A particle in a polyiamond of 24 triangles

·· ▲A ▼B ▲C ▼D ·· ·· ·· ··
▲E ▼F ▲G ▼H ▲I ·· ·· ·· ··
▼J ▲K ▼L ▲M ▼N ▲O ▼P ▲Q ▼R
·· ▼S ▲T ▼U ▲V ▼W ▲X ·· ··

These equilateral triangles of side 1 are joined along their common edges. Bound the lowest eigenvalue λ₁ of the continuum −∇² with hard walls. Where is the particle?

Bounds are rounded outwards (lower ones down, upper ones up), and the tabulated levels μ are rounded down. Gaps come from the printed bounds.

The area is 6√3, so Faber–Krahn gives λ₁ ≥ 1.748. Along the three lattice directions, chord lengths ℓ are at most (5, 4, 4) in L; (5, 4, 3) in K, M and N; (4, 4, 3) in G and H. Each chord costs at least π²/ℓ², |∇ψ|² is 2/3 of the three squared derivatives' sum, and no triangle, listed or not, has a smaller Σ1/ℓ² than the first, so λ₁ ≥ (2π²/3)(1/25 + 1/16 + 1/16) ≥ 1.085.

Crouzeix–Raviart functions are linear on each triangle and match only at edge midpoints. Their lowest level μ obeys μu = 16u − 4s, where s sums u over the other edges of an edge's two triangles. By Collatz–Wielandt, the largest s/u for any positive u on the 28 inner edges bounds μ from below:

edge | u | s | s/u ≤
AB | 20 | 38 + 30 = 68 | 3.400
AF | 38 | 20 + 39 + 73 = 132 | 3.474
BC | 30 | 20 + 25 + 56 = 101 | 3.367
CD | 25 | 30 + 56 = 86 | 3.440
CH | 56 | 30 + 25 + 81 + 57 = 193 | 3.447
EF | 39 | 38 + 24 + 73 = 135 | 3.462
EJ | 24 | 39 + 43 = 82 | 3.417
FG | 73 | 38 + 39 + 81 + 96 = 254 | 3.480
GH | 81 | 56 + 73 + 96 + 57 = 282 | 3.482
GL | 96 | 73 + 81 + 81 + 99 = 334 | 3.480
HI | 57 | 56 + 81 + 61 = 198 | 3.474
IN | 61 | 57 + 88 + 67 = 212 | 3.476
JK | 43 | 24 + 81 + 43 = 148 | 3.442
KL | 81 | 96 + 43 + 43 + 99 = 281 | 3.470
KS | 43 | 43 + 81 + 25 = 149 | 3.466
LM | 99 | 96 + 81 + 88 + 79 = 344 | 3.475
MN | 88 | 61 + 99 + 79 + 67 = 306 | 3.478
MU | 79 | 99 + 88 + 43 + 45 = 275 | 3.482
NO | 67 | 61 + 88 + 36 + 46 = 231 | 3.448
OP | 36 | 67 + 46 + 12 = 125 | 3.473
OW | 46 | 67 + 36 + 33 + 23 = 159 | 3.457
PQ | 12 | 36 + 4 = 40 | 3.334
QR | 4 | 12 | 3.000
ST | 25 | 43 + 43 = 86 | 3.440
TU | 43 | 79 + 25 + 45 = 149 | 3.466
UV | 45 | 79 + 43 + 33 = 155 | 3.445
VW | 33 | 46 + 45 + 23 = 114 | 3.455
WX | 23 | 46 + 33 = 79 | 3.435

So μ ≥ 16 − 4×94/27 = 56/27, from GH. Liu's bound 1/λ₁ ≤ 1/μ + (0.1893h)² allows for what such functions miss on triangles of side h. With h = 1 it gives λ₁ ≥ 1.930. From above, take a continuous piecewise linear ψ with these values on the lattice with h = 1/2, where dots lie on the wall:

         ·   ·   ·   ·   ·
       ·   5   5   3   ·
     ·   7  11   9   ·
   ·   8  15  16  10   ·
 ·   6  14  19  17  10   ·   ·   ·   ·   ·
   ·   9  16  19  16   9   3   1   0   ·
     ·   9  14  15  12   6   ·   ·   ·
       ·   6   8   8   5   2   ·
         ·   ·   ·   ·   ·   ·   ·

With Σψ² = 3857 and Σψψ′ = 9923 over neighbouring pairs, λ₁ ≤ 32(11571 − 9923)/(11571 + 9923) ≤ 2.454. On finer meshes, the same two methods give:

h | edges | μ | lower | upper | gap/upper | time
1/2 | 128 | 2.2558 | 2.211 | 2.444 | 9.5% | 10 ms
1/4 | 544 | 2.299 | 2.287 | 2.358 | 3.0% | 20 ms
1/8 | 2240 | 2.313 | 2.310 | 2.333 | 0.99% | 50 ms
1/16 | 9088 | 2.3186 | 2.3178 | 2.3247 | 0.30% | 0.5 s (also bounding λ₂ to λ₅)

Given λ₂ ≥ 4.7 from the last mesh, Lehmann–Goerisch with 1713 quartic functions narrows this to 2.321205 ≤ λ₁ ≤ 2.321226.

From the largest down, the probabilities in the best trial state, and in brackets those of the Crouzeix–Raviart eigenvector at h = 1 (both uncertified), are L 16.5% (15.3%), M 14.5% (14.2%), G 13.8% (12.7%), N 8.1% (9.4%), H 7.5% (7.6%), K 7.0% (6.1%), U 6.1% (6.0%), F 5.6% (4.9%), I 3.5% (4.1%), O 2.5% (4.5%), S 1.9% (1.4%), C 1.9% (2.6%) and the other twelve together 11.1% (11.2%).